Bounds on the spin states of ions of spin 1/2 and 1 joined by a ligand at 90°

The cluster has five orbitals and seven electrons, with model parameters in eV:
- ion A: orbital d₁ at ε = 2; U = 3
- ligand L: orbitals x and y at ε = −6; U = 4, J = 1.2
- ion B: orbitals d₁ and d₂ at ε = 0; U = 3, J = 0.5
Each atom has Σ εᵢnᵢ + U Σ nᵢ↑nᵢ↓, plus Kanamori's (U − 5J/2)nᵢnⱼ − 2J Sᵢ·Sⱼ + J(c†ᵢ↑c†ᵢ↓cⱼ↓cⱼ↑ + h.c.) for each pair of its orbitals. The hopping −t Σσ (c†ᵢσ cⱼσ + h.c.) has t = 0.85 for A(d₁)–L(x), A(d₁)–L(y) and B(d₁)–L(y); t = −0.85 for B(d₁)–L(x).

E(S) is this finite model's lowest energy with total spin S, measured from −8.5 eV, the rounded minimum without hopping. Which spin is lowest, and how much of the Hilbert space does a proof need?

Bounds are rounded outwards (lower ones down, upper ones up, after a tiny safety margin that can shift even round values). Unless stated otherwise, differences and percentages come from the printed numbers, and those marked ≤ are rounded up.

Write n(s) for an atom with n electrons and spin s. The atomic multiplets used below are
- A: 0(0) at 0; 1(1/2) at 2; 2(0) at 7
- L: 2(1) at −11.6; 2(0) at −9.2 and −6.8; 3(1/2) at −12; 4(0) at −12
- B: 1(1/2) at 0; 2(1) at 1.5; 2(0) at 2.5; 3(1/2) at 6.5

Sort the states of spin S into classes by the multiplet on each atom. If a state's parts have lengths xₖ, then ⟨H⟩ ≥ Σ fₖxₖ² − 2Σ τₖₗxₖxₗ, where fₖ is class k's atomic energy and τₖₗ, for l < k, is the norm of the hopping between two classes. So this comparison matrix's lowest eigenvalue bounds E(S) from below. H also conserves the parity of the electron count in each of {A(d₁), L(x), L(y), B(d₁)} and B(d₂), so each parity sector can have its own matrix, and E(S) is at least the least of their bounds. Numerically a lowest state lies in (even, odd) for S = 1/2 and 3/2. There the matrix has 10 classes for S = 1/2 and four classes for S = 3/2.

class | A L B | f | τ to earlier rows, S = 1/2 | τ to earlier rows, S = 3/2 | x² at the bound, S = 3/2 | true weight
1 | 1(1/2) 4(0) 2(1) | 0 | – | – | 0.904 | 0.904
2 | 1(1/2) 4(0) 2(0) | 1 | – | no such state | – | –
3 | 0(0) 4(0) 3(1/2) | 3 | – | no such state | – | –
4 | 2(0) 4(0) 1(1/2) | 3.5 | – | no such state | – | –
5 | 1(1/2) 3(1/2) 3(1/2) | 5 | 1.20 to 1, 1.20 to 2, 1.70 to 3 | 1.20 to 1 | 0.047 | 0.047
6 | 2(0) 3(1/2) 2(1) | 5 | 1.20 to 1, 1.47 to 4 | 1.20 to 1 | 0.047 | 0.047
7 | 2(0) 3(1/2) 2(0) | 6 | 1.20 to 2, 0.850 to 4 | no such state | – | –
8 | 2(0) 2(1) 3(1/2) | 10.4 | 1.20 to 5, 0.601 to 6, 1.04 to 7 | 1.20 to 5, 1.20 to 6 | 0.002 | 0.002
9 | 2(0) 2(0) 3(1/2) | 12.8 | 1.20 to 5, 1.04 to 6, 0.601 to 7 | no such state | – | –
10 | 2(0) 2(0) 3(1/2) | 15.2 | 1.20 to 5, 1.04 to 6, 0.601 to 7 | no such state | – | –

With their entries unrounded, the matrices' lowest eigenvalues are at least −0.74186 and −0.54704. Next, keep all states below a cut in f. Alone they give an upper bound. Keeping their coupling to the rest, whose own block is replaced by floors from its comparison matrix, gives a lower bound. For S = 3/2 the cuts keep 1, 1, 7, 7 and 10 of 10 states. The last row is a verified diagonalization, and the others took 0.2 s in all.

method | E(1/2) | E(3/2)
classes by charge alone | ≥ −0.9524 | ≥ −0.5526
classes by multiplet | ≥ −0.8618 | ≥ −0.5526
classes by multiplet and parity | ≥ −0.7419 | ≥ −0.5471
cut at 1 eV | [−0.742, 0.001] | [−0.548, 0.001]
cut at 3 eV | [−0.742, 0.001] | [−0.548, 0.001]
cut at 6 eV | [−0.5459, −0.5232] | [−0.5471, −0.5232]
cut at 10 eV | [−0.5438, −0.5232] | [−0.5471, −0.5232]
cut at 16 eV | [−0.5438, −0.5437] | [−0.5471, −0.5470]
all states | [−0.54373, −0.54372] | [−0.54704, −0.54703]

For S = 3/2 the multiplet bound in the sector shown is tight to 10⁻⁶ eV before rounding. The ground state is a quartet, and the doublet is 3.30 to 3.32 meV higher. Given its upper bound, the rows down to the cut at 6 eV already exclude the other spin shown. Comparing the bounds by multiplet and parity with each other would wrongly favour S = 1/2.

With every hopping scaled, the bound by multiplet and parity and a numerical eigenvector give these brackets.

factor | E(1/2) | E(3/2) | width/|E(3/2)|
0.25 | [−0.03679, −0.03597] | [−0.03600, −0.03599] | ≤0.03%
0.5 | [−0.156, −0.142] | [−0.14240, −0.14239] | ≤0.01%
1.5 | [−1.871, −1.149] | [−1.16138, −1.16137] | ≤0.01%
2 | [−3.348, −1.902] | [−1.92933, −1.92932] | ≤0.01%